A waveguide of width 2 with three bulges

x | 0 | 2 | 5 | 7 | 11 | 17 | 23 | 25 | 29 | 31 | 34 | 36
ceiling | 2 | 2 | 5 | 2 | 2 | 2 | 4 | 2 | 0 | 1 | −1 | 0
floor | 0 | 1 | 2 | 1 | 1 | 0 | 0 | 1 | −1 | −3 | −2 | −2

Two hard walls run straight between these heights, and level beyond them. Bound the eigenvalues λₙ of −∇² below the continuum.

Bounds are rounded outwards (lower ones down, upper ones up), and all levels with the potential V are rounded down. Gaps and percentages come from the printed numbers.

The continuum's edge is π²/4 = 2.467401. A cross-section of width w costs at least V = π²/w², so the lowest level of −f″ + Vf is a lower bound. Trial states f(x) times the local transverse ground state instead see W = V + (π²(a² + ab + b²)/3 + (a − b)²/4)/w², where a and b are the floor's and ceiling's slopes. So every level of −f″ + Wf is an upper bound (Born–Huang).

x | w | a, b | Ww²
0 to 2 | 2 to 1 | 1/2, 0 | 13π²/12 + 1/16 = 10.75
2 to 5 | 1 to 3 | 1/3, 1 | 40π²/27 + 1/9 = 14.73
5 to 7 | 3 to 1 | −1/2, −3/2 | 25π²/12 + 1/4 = 20.81
7 to 11 | 1 | 0, 0 | π² = 9.870
11 to 17 | 1 to 2 | −1/6, 0 | 109π²/108 + 1/144 = 9.968
17 to 23 | 2 to 4 | 0, 1/3 | 28π²/27 + 1/36 = 10.26
23 to 25 | 4 to 1 | 1/2, −1 | 5π²/4 + 9/16 = 12.90
25 to 29 | 1 | −1/2, −1/2 | 5π²/4 = 12.34
29 to 31 | 1 to 4 | −1, 1/2 | 5π²/4 + 9/16 = 12.90
31 to 34 | 4 to 1 | 1/3, −2/3 | 10π²/9 + 1/4 = 11.22
34 to 36 | 1 to 2 | 0, 1/2 | 13π²/12 + 1/16 = 10.75

At the energy edge − κ², the solution that decays on the left starts with f′/f = κ. By Sturm, a level lies lower exactly if f has a node or ends with f′/f < −κ. In unit steps, integrate with each step's least V at κ = 1.3, and with its largest W at κ = 1. The integration carries unrounded values.

to x | w there | least V | f′/f | largest W | f′/f
1 | 3/2 | 2.467 | 1.300 | 4.780 | 1.792
2 | 1 | 4.386 | 1.884 | 10.755 | 3.044
3 | 5/3 | 3.553 | 1.673 | 14.733 | 3.642
4 | 7/3 | 1.813 | 1.084 | 5.304 | 1.982
5 | 3 | 1.097 | 0.693 | 2.706 | 1.183
6 | 2 | 1.097 | 0.603 | 5.203 | 1.913
7 | 1 | 2.467 | 1.231 | 20.812 | 4.4
8 | 1 | 9.870 | 3.009 | 9.870 | 2.902
9 | 1 | 9.870 | 3.015 | 9.870 | 2.899
10 | 1 | 9.870 | 3.015 | 9.870 | 2.899
11 | 1 | 9.870 | 3.015 | 9.870 | 2.899
12 | 7/6 | 7.251 | 2.547 | 9.968 | 2.916
13 | 4/3 | 5.552 | 2.189 | 7.323 | 2.423
14 | 3/2 | 4.386 | 1.906 | 5.607 | 2.041
15 | 5/3 | 3.553 | 1.674 | 4.430 | 1.731
16 | 11/6 | 2.936 | 1.480 | 3.588 | 1.470
17 | 2 | 2.467 | 1.313 | 2.966 | 1.244
18 | 7/3 | 1.813 | 1.052 | 2.566 | 1.070
19 | 8/3 | 1.388 | 0.831 | 1.885 | 0.740
20 | 3 | 1.097 | 0.639 | 1.443 | 0.410
21 | 10/3 | 0.888 | 0.462 | 1.140 | 0.029
22 | 11/3 | 0.734 | 0.284 | 0.924 | −0.619
23 | 4 | 0.617 | 0.088 | 0.763 | −8.7
24 | 5/2 | 0.617 | −0.075 | 2.064 | node
25 | 1 | 1.579 | 0.600 | 12.900 | –
26 | 1 | 9.870 | 3.006 | 12.337 | –
27 | 1 | 9.870 | 3.015 | 12.337 | –
28 | 1 | 9.870 | 3.015 | 12.337 | –
29 | 1 | 9.870 | 3.015 | 12.337 | –
30 | 5/2 | 1.579 | 1.073 | 12.900 | –
31 | 4 | 0.617 | 0.423 | 2.064 | –
32 | 3 | 0.617 | 0.175 | 1.246 | –
33 | 2 | 1.097 | 0.401 | 2.804 | –
34 | 1 | 2.467 | 1.202 | 11.216 | –
35 | 3/2 | 4.386 | 1.881 | 10.755 | –
36 | 2 | 2.467 | 1.336 | 4.780 | –

The first ends above −1.3 with no node, so no level is below 0.7774. The second has a node, so λ₁ ≤ 1.468. These and finer steps give these levels, where with V only the first is a bound:

step | levels with V | with W
1 | 0.9460, 1.168, 1.540, 1.725, 2.194, 2.4554 | 1.309, 2.124
1/4 | 1.029, 1.383, 1.678, 2.007, 2.3845 | 1.168, 1.828, 1.892
1/32 | 1.059, 1.469, 1.726, 2.119, 2.4502 | 1.135, 1.705, 1.837

Cutting off a lead 1.5 widths down with a Robin wall of coefficient κ leaves a tail that costs at least its threshold minus κ². So λₙ is at least the smaller of that and the cut region's n-th level, which finite elements bound by Lehmann–Goerisch. The same functions, with tails that decay at the rate κ, give upper bounds. Binding is the edge minus the upper bound.

n | κ | lower | upper | binding/edge | gap/binding
1 | 1.163 | 1.11343 | 1.11344 | 54.9% | 0.00074%
2 | 0.906 | 1.64637 | 1.64638 | 33.3% | 0.0012%
3 | 0.8167 | 1.80025 | 1.80026 | 27.0% | 0.0015%

Neumann cuts at x = 0 and 36 leave level 4 at or above 2.534, so exactly three levels lie below the edge. Of the binding energies of the first three, in steps of 1/32, V gives 104%, 122% and 111%, and W gives 98%, 93% and 94%. The stepped V also has two spurious levels.